BC¹⁰⁺ at a bond length of 0.4, 4fπ state: a lower bound for an excited state, by cutting at its nodes

An electron moves around two fixed nuclei on the z axis: A, of charge 6, at z = −0.2, and B, of charge 5, at z = 0.2. Its distances are a from A and b from B. In atomic units, without the constant Coulomb energy between A and B,
  H = −∇²/2 + V, with V = −6/a − 5/b.
Use the prolate spheroidal coordinates λ = 5(a + b)/2 and μ = 5(a − b)/2, and let p = λ² − μ², so that λ ≥ 1, −1 ≤ μ ≤ 1 and V = 5μ/p − 55λ/p. The eigenfunctions with angular momentum 1 about the axis can be taken to be (x + iy) times a function of λ times a function of μ. E is the energy of the one with no nodes in λ and two nodes in μ, named here by its united-atom limit. Numerically, E ≈ −3.82480 (computed). The task is to prove E ≥ −3.827 without a basis set.

With the factor x + iy taken out, 0.08p(H + 3.827) acts as the sum of
  L = −(λ² − 1)∂²/∂λ² − 4λ∂/∂λ + 0.30616λ² − 4.4λ and
  M = −(1 − μ²)∂²/∂μ² + 4μ∂/∂μ + 0.4μ − 0.30616μ².
Let F be L's eigenvalue with no nodes, and G be M's with two nodes. If −3.827 is replaced by a higher energy, F + G falls, because p > 0, and it vanishes at E. So the claim is that F + G ≥ 0. Numerically F ≈ −9.85073 and G ≈ 9.85860, so the two lower bounds can afford to lose 0.00787 between them.

To bound an eigenvalue with n nodes, cut the range at any n points. Vanishing there is n conditions, so by the min–max principle the eigenvalue is at least the lowest of the pieces' own lowest eigenvalues, for functions that vanish at the cuts. Nothing is lost if the cuts are at the true nodes. By Barta's inequality, a piece's lowest eigenvalue is at least the infimum of w = Lφ/φ, or Mφ/φ, for any smooth φ that is positive inside it. Take φ to be exp(−S) times a factor that vanishes at the cuts, with separate coefficients in S on each piece. Each round works on one variable, and first tries moving its cuts, if any are free to move. If there are none, or that wins back too little of the loss, it adds a term instead. The terms to try are drawn at random from a short list, with some constants sized from the computed mean of λ. They are judged by the total over the pieces, since moving the cuts can share out a gain. Optimized values are only computed. The losses come from the printed numbers, as does the final percentage, which is rounded up.

λ needs no cut.
On λ ≥ 1, with φ = exp(−αλ),
  w = −α²(λ² − 1) + (4α − 4.4)λ + 0.30616λ².
The best choice is α ≈ 0.282, for which inf w ≈ −11.73.

First cut μ at the nodes of the united atom's spherical harmonic, μ = −0.45 and 0.45. With only μ in S, some piece has no bound (computed), so include μ² too.
On −1 ≤ μ ≤ −0.45, with φ = (−0.45 − μ) exp(−αμ − βμ²),
  w = 2β(1 − μ²) + (0.4 − 4α)μ − (8β + 0.30616)μ² − 2α(1 − μ²)/(−0.45 − μ) − 4μ/(−0.45 − μ) − 4βμ(1 − μ²)/(−0.45 − μ) − (1 − μ²)(α + 2βμ)².
The best choice is α ≈ 1.248 and β ≈ 0.2578, for which inf w ≈ 9.50.
On −0.45 ≤ μ ≤ 0.45, with φ = (0.45 + μ)(0.45 − μ) exp(−αμ − βμ²),
  w = 2β(1 − μ²) + (0.4 − 4α)μ − (8β + 0.30616)μ² − (10μ² − 2)/((0.45 + μ)(0.45 − μ)) − 4αμ(1 − μ²)/((0.45 + μ)(0.45 − μ)) − 8βμ²(1 − μ²)/((0.45 + μ)(0.45 − μ)) − (1 − μ²)(α + 2βμ)².
The best choice is α ≈ 0.011 and β ≈ −0.032, for which inf w ≈ 9.81.
On 0.45 ≤ μ ≤ 1, with φ = (μ − 0.45) exp(−αμ − βμ²),
  w = 2β(1 − μ²) + (0.4 − 4α)μ − (8β + 0.30616)μ² + 2α(1 − μ²)/(μ − 0.45) + 4μ/(μ − 0.45) + 4βμ(1 − μ²)/(μ − 0.45) − (1 − μ²)(α + 2βμ)².
The best choice is α ≈ −1.2593 and β ≈ 0.28358, for which inf w ≈ 10.14.

Round 1. The bounds lose 1.9 on F and 0.36 on G, so work on F. The best S is about 0.28λ, for which w is −3.8, −7.7, −11.6, 1.8 and 125.0 at λ = 1.3, 3, 6.4, 14.9 and 31.7. Try another term in S:
  term | inf w
  ln(λ) | −9.8659
  λ² | not tried, as it would send w to −∞ for large λ
  1/λ | −11.1680
  1/(10 + λ) | −10.3341
  1/(1 + λ) | −10.3770
Keep ln(λ), so that S = αλ + β ln(λ).

Round 2. The bounds lose 0.015 on F and 0.36 on G, so work on G. The lowest piece is −1 ≤ μ ≤ −0.45. A piece's level rises as it shrinks, so adjust the cuts numerically, towards equal bounds. Rounded, the new cuts are at μ = −0.4633 and 0.4369, and inf w on the pieces is 9.822, 9.823 and 9.824.

Round 3. The bounds lose 0.015 on F and 0.037 on G, so work on G. An attempt to move the cuts gains little. The piece whose bound is furthest below its own computed level is 0.4369 ≤ μ ≤ 1, where the best S is about −1.1908μ + 0.267μ², for which w is 14.170, 10.001, 9.825, 9.860 and 9.854 at μ = 0.47, 0.59, 0.72, 0.84 and 0.95. Try another term in S:
  term | inf w on each piece
  μ⁶ | 9.860, 9.825, 9.864
  μ⁴ | 9.864, 9.825, 9.869
  ln(1 + μ²) | 9.870, 9.825, 9.875
Keep ln(1 + μ²), which has the highest total, so that S = αμ + βμ² + γ ln(1 + μ²).

Round 4. The bounds lose 0.015 on F and 0.034 on G, so work on G. The lowest piece is −0.4633 ≤ μ ≤ 0.4369. A piece's level rises as it shrinks, so adjust the cuts numerically, towards equal bounds. Rounded, the new cuts are at μ = −0.46282 and 0.43616, and inf w on the pieces is 9.85807, 9.85798 and 9.85797.

Round 5. The bounds lose 0.015 on F and 0.00063 on G, so work on F. The best S is about 0.54724λ − 1.9014 ln(λ), for which w is −9.764, −9.853, −9.861, −9.604 and −6.484 at λ = 1.3, 3, 6.4, 14.9 and 31.7. Try another term in S:
  term | inf w
  1/(10 + λ) | −9.85138
  ln(1 + λ) | −9.85253
  ln(10 + λ) | −9.85635
Keep 1/(10 + λ), so that S = αλ + β ln(λ) + γ/(10 + λ).

The bounds are now about −9.85138 and 9.85797, whose sum is safely positive. So it is enough to prove F ≥ −9.855 and G ≥ 9.855. On each piece, try subsets of the terms, and keep the fewest that leave room for rounding. Round their coefficients one at a time, optimizing the rest again. With these rounded coefficients, each piece's inequality is one for a polynomial on an interval, and is proved by Bernstein subdivision:
  λ ≥ 1: φ = exp(−S) with S = 0.551λ − 1.86 ln(λ) + 2.7/(10 + λ) gives w ≥ −9.855
  −1 ≤ μ ≤ −0.46282: φ = (−0.46282 − μ) exp(−S) with S = 1.853μ + 0.227μ² + 0.62 ln(1 + μ²) gives w ≥ 9.855
  −0.46282 ≤ μ ≤ 0.43616: φ = (0.43616 − μ)(0.46282 + μ) exp(−S) with S = 0.0499μ − 0.017μ² gives w ≥ 9.855
  0.43616 ≤ μ ≤ 1: φ = (μ − 0.43616) exp(−S) with S = −1.698μ + 0.215μ² + 0.6 ln(1 + μ²) gives w ≥ 9.855
Hence F + G ≥ 0, and E ≥ −3.827, which is within 0.058% of the computed E.